Free energy of the three-state Potts antiferromagnet in a field on the bisected hexagonal lattice

The infinite bisected hexagonal lattice has sites A to F in each cell (x,y). The bonds are A–B, A–C, A–E, A–E(0,−1), A–E(1,−1), A–F(0,−1), B–D(−1,0), B–E, B–E(0,−1), C–D, C–E, C–E(1,−1), D–E, D–E(1,0), D–E(1,−1), D–F, E–F, E–F(−1,0) and their translates, where a bare letter means cell 0. Each site has a colour a, b or c. δᵢⱼ is 1 for equal colours, uᵢ is 1 for colour a, and both are otherwise 0. The Boltzmann weight has a factor (1/3)^δᵢⱼ for each bond and (4/3)^uᵢ for each site. Z sums these weights on a box of N sites with free boundaries. Bound p = lim (ln Z)/N, which is −βf per site.

Bounds are rounded outwards (lower ones down, upper ones up). Gaps and percentages come from the printed numbers.

Give the states a, b, c independent probabilities (1/8, 1/28, 47/56) on A and D; (19/24, 1/12, 1/8) on B, C and F; (2/247, 244/247, 1/247) on E. By Gibbs–Bogoliubov, p is at least any state's entropy plus its mean log weight, here 0.5135 + 0.3358 ln(1/3) + 0.4388 ln(4/3), so p ≥ 0.2708.

Order the sites by y, then x, then letter, and write the weight as a product of one factor W per site, which depends on that site and on a few earlier ones, its shield. Summing over the last site turns its W into a number R(shield), and so on backwards, so each site multiplies Z by between min R and max R. Moving a positive factor from some sites in one W to their translates in another leaves p unchanged, and can make R more even. Each site is numbered 0, and its shield 1, 2, … is the first k of its list, but always includes those before the semicolon, with which it interacts.
A: E(1,−1), F(0,−1), E(0,−1); D(−1,0), F(−1,0), E(−1,0)
B: A, D(−1,0), E(0,−1); F(−1,0), E(1,−1), E(−1,0)
C: A, E(1,−1); F(−1,0), B, D(−1,0), E(−1,0)
D: C, E(1,−1); F(−1,0), A, B, D(−1,0)
E: D, C, B, A, F(−1,0), D(−1,0);
F: E, D; E(2,−1), E(1,−1), F(1,−1), E(3,−1)
Shield states are listed up to exchanging b and c.

With nothing moved, only the sites that interact with site 0 matter.
A: W = (1/3)^(δ₀₁ + δ₀₂ + δ₀₃) · (4/3)^u₀, so R(aaa) = 4/81 + 2 = 166/81, R(aab) = R(aba) = R(baa) = 4/27 + 1/3 + 1 = 40/27, R(abb) = R(bab) = R(bba) = 4/9 + 1/9 + 1 = 14/9, R(abc) = R(bac) = R(bca) = 4/9 + 2×1/3 = 10/9, R(bbb) = 4/3 + 1/27 + 1 = 64/27, R(bbc) = R(bcb) = R(bcc) = 4/3 + 1/9 + 1/3 = 16/9.
B: W = (1/3)^(δ₀₁ + δ₀₂ + δ₀₃) · (4/3)^u₀, so R(aaa) = 4/81 + 2 = 166/81, R(aab) = R(aba) = R(baa) = 4/27 + 1/3 + 1 = 40/27, R(abb) = R(bab) = R(bba) = 4/9 + 1/9 + 1 = 14/9, R(abc) = R(bac) = R(bca) = 4/9 + 2×1/3 = 10/9, R(bbb) = 4/3 + 1/27 + 1 = 64/27, R(bbc) = R(bcb) = R(bcc) = 4/3 + 1/9 + 1/3 = 16/9.
C: W = (1/3)^(δ₀₁ + δ₀₂) · (4/3)^u₀, so R(aa) = 4/27 + 2 = 58/27, R(ab) = R(ba) = 4/9 + 1/3 + 1 = 16/9, R(bb) = 4/3 + 1/9 + 1 = 22/9, R(bc) = 4/3 + 2×1/3 = 2.
D: W = (1/3)^(δ₀₁ + δ₀₂) · (4/3)^u₀, so R(aa) = 4/27 + 2 = 58/27, R(ab) = R(ba) = 4/9 + 1/3 + 1 = 16/9, R(bb) = 4/3 + 1/9 + 1 = 22/9, R(bc) = 4/3 + 2×1/3 = 2.
E: W = (1/3)^(δ₀₁ + δ₀₂ + δ₀₃ + δ₀₄ + δ₀₅ + δ₀₆) · (4/3)^u₀. The 365 sums run from R(aabbcc) = 0.14815 + 2×0.11111 ≈ 0.3704 to R(bbbbbb) = 1.3333 + 0.0014 + 1 ≈ 2.335.
F: W = (1/3)^(δ₀₁ + δ₀₂) · (4/3)^u₀, so R(aa) = 4/27 + 2 = 58/27, R(ab) = R(ba) = 4/9 + 1/3 + 1 = 16/9, R(bb) = 4/3 + 1/9 + 1 = 22/9, R(bc) = 4/3 + 2×1/3 = 2.
Hence, rounding outwards, 10/9 × 10/9 × 16/9 × 16/9 × 0.3703 × 16/9 ≤ e^(6p) ≤ 64/27 × 64/27 × 22/9 × 22/9 × 2.335 × 22/9, and 0.157 ≤ p ≤ 0.876.

At k = 2, move factors from 1,2 of A to 0,5 of E; 1,3 of B to 0,3 of A; 1,2 of C to 0,1 of A; 1,2 of D to 0,2 of C; 3,4 of E to 0,1 of B; 3,6 of E to 0,2 of B; 1,2 of F to 0,1 of E and 2 of F to 0 of D.
A: W = (1/3)^(δ₀₁ + δ₀₂ + δ₀₃) · (4/3)^(u₀ + δ₀₃ − δ₁₂) · (6/5)^δ₀₁, so R(aaa) = 421/270, R(aab) = 2/15 + 1/3 + 3/4 = 73/60, R(aba) = 212/135, R(abb) = 227/135, R(abc) = 59/45, R(baa) = 647/405, R(bab) = 73/45, R(bac) = 58/45, R(bba) = 233/180, R(bbb) = 323/180, R(bbc) = 43/30, R(bca) = 179/135, R(bcb) = 83/45, R(bcc) = 4/3 + 2/5 + 4/27 = 254/135.
B: W = (1/3)^(δ₀₁ + δ₀₂ + δ₀₃) · (4/3)^(u₀ − δ₁₃) · (6/5)^(δ₀₁ + δ₀₂), so R(aaa) = 233/150, R(aab) = 116/75, R(aba) = 2/15 + 3/10 + 3/4 = 71/60, R(abb) = 5/3, R(abc) = R(bac) = 19/15, R(baa) = 71/45, R(bab) = 5/4, R(bba) = 361/225, R(bbb) = 179/100, R(bbc) = 137/75, R(bca) = 56/45, R(bcb) = 7/5, R(bcc) = 4/3 + 2/5 + 2/15 = 28/15.
C: W = (1/3)^(δ₀₁ + δ₀₂) · (4/3)^u₀ · (5/6)^δ₁₂ · (5/4)^δ₀₂, so R(aa) = 25/162 + 2×5/6 = 295/162, R(ab) = 4/9 + 5/12 + 1 = 67/36, R(ba) = 5/9 + 1/3 + 1 = 17/9, R(bb) = 10/9 + 25/216 + 5/6 = 445/216, R(bc) = 4/3 + 1/3 + 5/12 = 25/12.
D: W = (1/3)^(δ₀₁ + δ₀₂) · (4/3)^u₀ · (4/5)^δ₁₂ · (6/7)^u₀, so R(aa) = 32/315 + 2×4/5 = 536/315, R(ab) = R(ba) = 8/21 + 1/3 + 1 = 12/7, R(bb) = 32/35 + 4/45 + 4/5 = 568/315, R(bc) = 8/7 + 2×1/3 = 38/21.
E: W = (1/3)^(δ₀₁ + δ₀₂ + δ₀₃ + δ₀₄ + δ₀₅ + δ₀₆) · (4/3)^(u₀ + δ₀₁ + δ₀₅) · (5/6)^(δ₃₄ + δ₃₆). The 365 sums run from R(bbaacc) = 3×0.12346 ≈ 0.3704 to R(bbcbbb) = 1.3333 + 0.0073 + 0.3333 ≈ 1.674.
F: W = (1/3)^(δ₀₁ + δ₀₂) · (4/3)^(u₀ − δ₁₂) · (7/6)^u₂, so R(aa) = 7/54 + 2×7/8 = 203/108, R(ab) = 4/9 + 1/3 + 1 = 16/9, R(ba) = 14/27 + 7/18 + 7/6 = 56/27, R(bb) = 1 + 1/12 + 3/4 = 11/6, R(bc) = 4/3 + 2×1/3 = 2.
Hence, rounding outwards, 73/60 × 71/60 × 295/162 × 536/315 × 0.3703 × 16/9 ≤ e^(6p) ≤ 254/135 × 28/15 × 25/12 × 38/21 × 1.674 × 56/27, and 0.179 ≤ p ≤ 0.638.

Next, arbitrary moved factors are optimized for each side separately, the lower one by a local search, which tries breaking the symmetry only up to k = 5. The upper bound is then the Markov entropy decomposition, which replaces the entropy per site by that of a site given its shield. Gaps are relative to Δ = p − 0.0959, the gain over uniformly random states, which is 0.290 at the midpoint of the best bounds.
k | shield states | p ≥ | p ≤ | gap/Δ | time
2 | 408 | 0.311 | 0.523 | 73% | 0.6 s
3 | 435 | 0.312 | 0.500 | 65% | 0.7 s
4 | 570 | 0.318 | 0.457 | 48% | 1 s
5 | 975 | 0.343 | 0.438 | 33% | 10 s
6 | 2,190 | 0.343 | 0.428 | 29% | 14 s

The Bethe approximation, 0.4450, lies 5.9% of Δ above the best upper bound. At k = 4, the upper bound is 0.876 with nothing moved, 0.826 with one-site factors, 0.482 with pairs, 0.458 with triples and 0.457 with four-site factors, as with all factors.

The local distribution that attains the k = 6 upper bound has, uncertified, ⟨δᵢⱼ⟩ = 0.144 and ⟨uᵢ⟩ = 0.379, against 0.112 and 0.439 in the product state. With the weight (4/3)^(uᵢ) changed to w^(uᵢ), the bounds on p are these.
w | product state ≥ | k = 4 ≥ | k = 4 ≤
11/10 | 0.187 | 0.251 | 0.388
6/5 | 0.224 | 0.283 | 0.419
5/4 | 0.242 | 0.295 | 0.433
4/3 | 0.270 | 0.318 | 0.457
3/2 | 0.323 | 0.362 | 0.502
5/3 | 0.370 | 0.406 | 0.544
5/2 | 0.561 | 0.584 | 0.715